Supersymmetric fermions on a graph of six sites and ten bonds

Spinless fermions may not occupy both ends of a bond, and the bonds are 1–2, 1–3, 1–4, 2–3, 2–4, 3–5, 3–6, 4–5, 4–6, 5–6. Pᵢ projects on the states with all neighbours of i empty, and H = Σᵢ λᵢ²Pᵢ + Σ λᵢλⱼ(Pᵢc†ᵢcⱼPⱼ + h.c.), the second sum over bonds. Find the lowest eigenvalue E₀, and the particle numbers N at which it occurs, for
  (a) λ = (1, 1, 1, 1, 1, 1)
  (b) λ = (1, 1, 3, 3, 1, 1)
  (c) λ = (2, 2, 1, 1, 2, 2)
  (d) λ = (3, 3, 2, 2, 1, 1)

(a) Q = Σ λᵢcᵢPᵢ has Q² = 0 and QQ† + Q†Q = H. So H ≥ 0, and Q pairs every state of positive energy with one of the other parity. Counting configurations by N gives Witten's index 1 − 6 + 5 = 0, which decides nothing. With kets listing the occupied sites, created in ascending order, Q|i⟩ = λᵢ|∅⟩ and
  Q|15⟩ = −|1⟩ + |5⟩; Q|16⟩ = −|1⟩ + |6⟩; Q|25⟩ = −|2⟩ + |5⟩; Q|26⟩ = −|2⟩ + |6⟩; Q|34⟩ = −|3⟩ + |4⟩
On N = 1 to 2, Q has the ranks 1, 4, whatever the λ, as rescaling each ket by the product of its λᵢ shows. A sector has as many zero-energy states as configurations, minus the ranks of Q into it and out of it. At N = 1 the number of zero-energy states is 6 − 1 − 4 = 1, namely |1⟩ + |2⟩ − 2|3⟩ − 2|4⟩ + |5⟩ + |6⟩. On that state Q gives the coefficients 1 + 1 − 2 − 2 + 1 + 1 on |∅⟩, and Q† gives −1 + 1 on |15⟩, −1 + 1 on |16⟩, −1 + 1 on |25⟩, −1 + 1 on |26⟩, 2 − 2 on |34⟩. All these sums vanish. At N = 2 the number of zero-energy states is 5 − 4 = 1, namely |15⟩ − |16⟩ − |25⟩ + |26⟩. On that state Q gives the coefficients −1 + 1 on |1⟩, 1 − 1 on |2⟩, 1 − 1 on |5⟩, −1 + 1 on |6⟩, and Q† finds no free site. All these sums vanish. So E₀ = 0, and it occurs only at N = 1 and 2.

(b) Now
  Q|15⟩ = −|1⟩ + |5⟩; Q|16⟩ = −|1⟩ + |6⟩; Q|25⟩ = −|2⟩ + |5⟩; Q|26⟩ = −|2⟩ + |6⟩; Q|34⟩ = −3|3⟩ + 3|4⟩
On N = 1 to 2, Q has the ranks 1, 4. At N = 1 the number of zero-energy states is 6 − 1 − 4 = 1, namely 3|1⟩ + 3|2⟩ − 2|3⟩ − 2|4⟩ + 3|5⟩ + 3|6⟩. On that state Q gives the coefficients 3 + 3 − 6 − 6 + 3 + 3 on |∅⟩, and Q† gives −3 + 3 on |15⟩, −3 + 3 on |16⟩, −3 + 3 on |25⟩, −3 + 3 on |26⟩, 6 − 6 on |34⟩. All these sums vanish. At N = 2 the number of zero-energy states is 5 − 4 = 1, namely |15⟩ − |16⟩ − |25⟩ + |26⟩. On that state Q gives the coefficients −1 + 1 on |1⟩, 1 − 1 on |2⟩, 1 − 1 on |5⟩, −1 + 1 on |6⟩, and Q† finds no free site. All these sums vanish. So E₀ = 0, and it occurs only at N = 1 and 2.

(c) Now
  Q|15⟩ = −2|1⟩ + 2|5⟩; Q|16⟩ = −2|1⟩ + 2|6⟩; Q|25⟩ = −2|2⟩ + 2|5⟩; Q|26⟩ = −2|2⟩ + 2|6⟩; Q|34⟩ = −|3⟩ + |4⟩
On N = 1 to 2, Q has the ranks 1, 4. At N = 1 the number of zero-energy states is 6 − 1 − 4 = 1, namely |1⟩ + |2⟩ − 4|3⟩ − 4|4⟩ + |5⟩ + |6⟩. On that state Q gives the coefficients 2 + 2 − 4 − 4 + 2 + 2 on |∅⟩, and Q† gives −2 + 2 on |15⟩, −2 + 2 on |16⟩, −2 + 2 on |25⟩, −2 + 2 on |26⟩, 4 − 4 on |34⟩. All these sums vanish. At N = 2 the number of zero-energy states is 5 − 4 = 1, namely |15⟩ − |16⟩ − |25⟩ + |26⟩. On that state Q gives the coefficients −2 + 2 on |1⟩, 2 − 2 on |2⟩, 2 − 2 on |5⟩, −2 + 2 on |6⟩, and Q† finds no free site. All these sums vanish. So E₀ = 0, and it occurs only at N = 1 and 2.

(d) Now
  Q|15⟩ = −|1⟩ + 3|5⟩; Q|16⟩ = −|1⟩ + 3|6⟩; Q|25⟩ = −|2⟩ + 3|5⟩; Q|26⟩ = −|2⟩ + 3|6⟩; Q|34⟩ = −2|3⟩ + 2|4⟩
On N = 1 to 2, Q has the ranks 1, 4. At N = 1 the number of zero-energy states is 6 − 1 − 4 = 1, namely 3|1⟩ + 3|2⟩ − 5|3⟩ − 5|4⟩ + |5⟩ + |6⟩. On that state Q gives the coefficients 9 + 9 − 10 − 10 + 1 + 1 on |∅⟩, and Q† gives −3 + 3 on |15⟩, −3 + 3 on |16⟩, −3 + 3 on |25⟩, −3 + 3 on |26⟩, 10 − 10 on |34⟩. All these sums vanish. At N = 2 the number of zero-energy states is 5 − 4 = 1, namely |15⟩ − |16⟩ − |25⟩ + |26⟩. On that state Q gives the coefficients −1 + 1 on |1⟩, 1 − 1 on |2⟩, 3 − 3 on |5⟩, −3 + 3 on |6⟩, and Q† finds no free site. All these sums vanish. So E₀ = 0, and it occurs only at N = 1 and 2.